Stability against breakup of charges (+2, +1, −1, −1, −1) of masses (5, 1, 1, 1, 1) in a plane

Five point charges move in a continuous plane, with H = Σ pᵢ²/2mᵢ + Σᵢ<ⱼ qᵢqⱼ/rᵢⱼ and ħ = 1. Particles 1 to 5 have charges +2, +1, −1, −1, −1 and masses 5, 1, 1, 1, 1. E is the bottom of the spectrum, at zero total momentum. No exclusion principle is imposed, as if identical particles were bosons or all had different internal states. Labels such as 13 name groups of particles. Is there a bound state, and by how much?

All bounds are rounded outwards (lower ones down, upper ones up), with T and the required −V rounded up. Percentages come from the printed numbers and, except the first trial function's, are rounded down.

By the HVZ theorem the continuum starts at the lowest breakup into two fragments. A trial energy proves binding only against lower bounds on those. A fragment with no attraction counts as 0, and a pair with attraction −g/r and ν = 1/mᵢ + 1/mⱼ has −2g²/ν. Triples are bounded below by a verified local energy (Barta) or by their pairs, and quadruples by a splitting into triples. Upper bounds come from Gaussians or from their own breakups. Rounded outwards:
13, 14, 15: g = 2, ν = 1.2, energy [−6.6667, −6.6666]
23, 24, 25: g = 1, ν = 2, energy −1
123, 124, 125: [−6.6787, −6.6666], not shown to be below its pair 13
134, 135, 145: [−9.9120, −9.8803], at least 48% below its pair 13
234, 235, 245: [−1.1297, −1.1215], at least 12% below its pair 23
1234, 1235, 1245: [−10.1599, −9.8843]
1345: [−11.2501, −10.7003]
2345: [−1.5034, −1.1215]

The breakups, up to symmetry, are:
fragments | their charges | energy
134 + 25 | 0, 0 | [−10.9120, −10.8803]
1345 + 2 | −1, +1 | [−11.2501, −10.7003]
1234 + 5 | +1, −1 | [−10.1599, −9.8843]
234 + 15 | −1, +1 | [−7.7964, −7.7881]
123 + 45 | +2, −2 | [−6.6787, −6.6666]
2345 + 1 | −2, +2 | [−1.5034, −1.1215]
345 + 12 | −3, +3 | 0
The threshold is in [−11.2501, −10.8803]. If the lowest breakup has oppositely charged fragments, their 1/r tail binds them. So it's enough to get below the breakups whose fragments aren't oppositely charged, which lie at or above −10.9120 (134 + 25).

A first trial function is exp(−Σ aᵢⱼrᵢⱼ²), with a₁₃ = a₁₄ = a₁₅ = 1.8, a₂₃ = a₂₄ = a₂₅ = 0.12 and the rest zero. Its kinetic energy is Σaν ≈ (3 × 1.8 × 1.2 + 3 × 0.12 × 2) ≈ 7.20. Each ⟨1/r⟩ is √(2π/Ω), where Ω is the pair's resistance in a network of conductances aᵢⱼ: Ω₁₂ = 2.963, Ω₁₃ = Ω₁₄ = Ω₁₅ = 0.5324, Ω₂₃ = Ω₂₄ = Ω₂₅ = 3.125, Ω₃₄ = Ω₃₅ = Ω₄₅ = 1.042. The potential energy is 2 × 1.456 − 6 × 3.435 − 3 × 1.418 + 3 × 2.456 ≈ −14.58. The total, about −7.38, is 34% short of −11.2501.

Sums of such Gaussians, symmetrized and with every aᵢⱼ locally optimized as a random search adds terms, under a growing cap on their widths, give in ball arithmetic the upper bounds U. Margins are relative, and rounded down.
Gaussians | U | margin below −11.2501 | below −10.8803 (no proof) | seconds
1 | −9.68 | −14.0% | −11.1% | 0.03
4 | −11.39 | 1.24% | 4.68% | 0.2
12 | −11.79 | 4.79% | 8.36% | 0.7
35 | −11.8946 | 5.72% | 9.32% | 2.3
100 | −11.9126 | 5.88% | 9.48% | 8.5
300 | −11.9148 | 5.90% | 9.50% | 54

U first passes −11.2501 with four Gaussians. The system is bound, by at least 0.664. A separate splitting of H into triples gives E ≥ −14.075, so the binding energy is at most 3.20.

In the last trial state (⟨1/r⟩ is rounded so as to raise the energy, and ⟨r⟩ is uncertified):
pairs | qᵢqⱼ | ⟨1/r⟩ | ⟨r⟩ | ⟨r⟩ of the pair alone
12 | +2 | 1.5147 | 0.982 | –
13, 14, 15 | −2 | 4.7520 | 0.484 | 0.300
23, 24, 25 | −1 | 1.7865 | 0.991 | 1.00
34, 35, 45 | +1 | 2.3377 | 0.734 | –
Its potential energy is thus V ≤ −23.829, and its kinetic energy is found to be T ≤ 9.0831/m₁ + 0.70063/m₂ + 3.1326/m₃ + 3.1326/m₄ + 3.1326/m₅. For other masses the same state, best dilated, gives E ≤ −V²/(4T). That proves binding if it's below each breakup whose fragments don't have opposite charges, since a 1/r tail binds any that do. For a fragment of three or more, lighter particles keep the lower bound, and ones f times as heavy at worst multiply it by f. For example:
change | T | E ≤ | those breakups ≥ | verdict
m₁ × 0.8 | 12.370 | −11.475 | −10.912 (134 + 25) | bound
m₁ × 1.25 | 11.552 | −12.288 | −13.390 (134 + 25) | undecided
m₂ × 0.8 | 12.091 | −11.740 | −10.801 (134 + 25) | bound
m₂ × 1.25 | 11.775 | −12.055 | −11.024 (134 + 25) | bound
m₃ × 0.8 | 12.699 | −11.178 | −10.912 (134 + 25) | bound
m₃ × 1.25 | 11.289 | −12.574 | −13.390 (134 + 25) | undecided
m₃, m₄ and m₅ × 0.8 | 14.265 | −9.951 | −10.801 (134 + 25) | undecided
m₃, m₄ and m₅ × 1.25 | 10.036 | −14.144 | −13.502 (134 + 25) | bound
At the original masses it's enough that −V ≥ 23.157 > √(4 × 11.916 × 11.2501). The repulsions add up to at most 10.05 and can only raise thresholds, so they could all be 6.6% stronger.